Consistent marginals for a spin-½ chain with XX, XZ and ZX terms

Each site n ∈ ℤ has a spin ½, with Pauli matrices Xₙ, Yₙ, Zₙ, and

H = Σₙ [−XₙXₙ₊₁ − 0.5 (XₙZₙ₊₁ + ZₙXₙ₊₁)].

Bound the ground-state energy per site, e, by requiring a cluster's density matrix to look translation invariant.

Gaps and percentages come from the printed, rounded numbers, unless stated otherwise.

On sites 1…5, sharing each term equally among its copies gives

K = −(1/4) (X₁X₂ + X₂X₃ + X₃X₄ + X₄X₅) − (1/8) (X₁Z₂ + X₂Z₃ + X₃Z₄ + X₄Z₅ + Z₁X₂ + Z₂X₃ + Z₃X₄ + Z₄X₅),

whose translates add up to H. The lowest of the 32 levels of K is −1.220455. The lowest is a root of 64λ⁴ − 96λ² + 1. So e ≥ −1.22046 (bounds are verified and rounded outwards). Averaged over translations, the true state has the same reduced density matrix (marginal) on sites 1…4 and on 2…5, and minimizing ⟨K⟩ under that condition raises the bound to −1.21677. To see what matters, each row below requires one more operator to have the same mean on all its copies in the cluster. Each was picked for its gain and simplicity, from up to 13 tried at that step.

operator | copies' means in the previous optimal density matrix | e ≥ | part of the full gain so far | lost if only this row is dropped (from unrounded values)
YₙYₙ₊₁ | 0.17, 0.09, 0.09, 0.17 | −1.21897 | 40% | 28%
XₙXₙ₊₁ | 0.831, 0.826, 0.826, 0.831 | −1.21895 | 41% | 44%
ZₙZₙ₊₁ | 0.051, 0.044, 0.044, 0.051 | −1.21772 | 74% | 25%
YₙYₙ₊₂ | −0.001, 0.029, −0.001 | −1.21737 | 84% | 6%
XₙZₙ₊₁ | 0.386, 0.385, 0.384, 0.390 | −1.21728 | 86% | 2%

The multipliers of these conditions add terms that cancel between translates. Rounded, they give the certificate

K′ = −0.08 X₁X₂ − 0.41 X₂X₃ − 0.46 X₃X₄ − 0.05 X₄X₅ − 0.115 X₁Z₂ − 0.16 X₂Z₃ − 0.135 X₃Z₄ − 0.09 X₄Z₅ − 0.125 Z₁X₂ − 0.125 Z₂X₃ − 0.125 Z₃X₄ − 0.125 Z₄X₅ + 0.175 Y₁Y₂ − 0.18 Y₂Y₃ − 0.125 Y₃Y₄ + 0.13 Y₄Y₅ + 0.17 Z₁Z₂ − 0.185 Z₂Z₃ − 0.11 Z₃Z₄ + 0.125 Z₄Z₅ − 0.01 Y₁Y₃ + 0.02 Y₂Y₄ − 0.01 Y₃Y₅.

The lowest of the 32 levels of K′ is −1.21729. So e ≥ −1.21729. The last row's −1.21728 uses the multipliers before rounding, and the full −1.21677 uses all the conditions, in separate certificates.

Matrix-product states of bond dimension χ give e ≤ −1.215990 (χ = 2) and −1.216006 (χ = 4 to 32). The best product state found has −1.207107, so the correlation energy is about 0.008899. The table's three lower bounds impose no condition, equal means for the terms of H, and equal marginals. The gap from the third to −1.216006 is given relative to the correlation energy.

cluster | states | no condition | terms of H | marginals | gap | time
1, 2 | 4 | −1.415 | −1.415 | −1.415 | 22× | 0.4 s
1, 2, 3 | 8 | −1.2248 | −1.2248 | −1.2248 | 99% | 0.01 s
1…4 | 16 | −1.234 | −1.2248 | −1.2248 | 99% | 0.01 s
1…5 | 32 | −1.22046 | −1.2175 | −1.21677 | 8.6% | 0.02 s
1…6 | 64 | −1.2208 | −1.21677 | −1.21677 | 8.6% | 0.09 s
1…7 | 128 | −1.2190 | −1.21628 | −1.216088 | 0.92% | 3 s

Hence −1.216088 ≤ e ≤ −1.216006. The lower bound comes from the marginals on sites 1…7, by a separate certificate that is not printed. On sites 1…7, operators outside H close 70% of the gap left at −1.21628.

uncertified mean (a selection) | optimum on 5 spins | on 7 | trial state
XₙXₙ₊₁ | 0.832 | 0.834 | 0.835
XₙZₙ₊₁ | 0.385 | 0.382 | 0.381
ZₙXₙ₊₁ | 0.385 | 0.382 | 0.381
YₙYₙ₊₁ | 0.096 | 0.087 | 0.085
ZₙZₙ₊₁ | 0.062 | 0.071 | 0.072

The optimum has entropy 1.00 bits on sites 1…5 but 1.03 on 1…4, a drop that no translation-invariant state can have. On 1…7 the drop is 0.030 bits.

With coefficient g on O = ZₙXₙ₊₁, equal marginals within sites 1…6 and freshly optimized trial states with χ ≤ 16 give:

g | e ≥ | e ≤ | product state | gap | ⟨O⟩ at the optimum | in the trial state
−0.25 | −1.12867 | −1.12847 | −1.12500 | 5.8% | 0.317 | 0.316
−0.5 | −1.21677 | −1.216006 | −1.207107 | 8.6% | 0.385 | 0.381
−0.75 | −1.3198 | −1.3177 | −1.3004 | 12% | 0.437 | 0.431
−1 | −1.4343 | −1.4302 | −1.4014 | 14% | 0.477 | 0.468
−1.5 | −1.689 | −1.677 | −1.618 | 20% | 0.534 | 0.517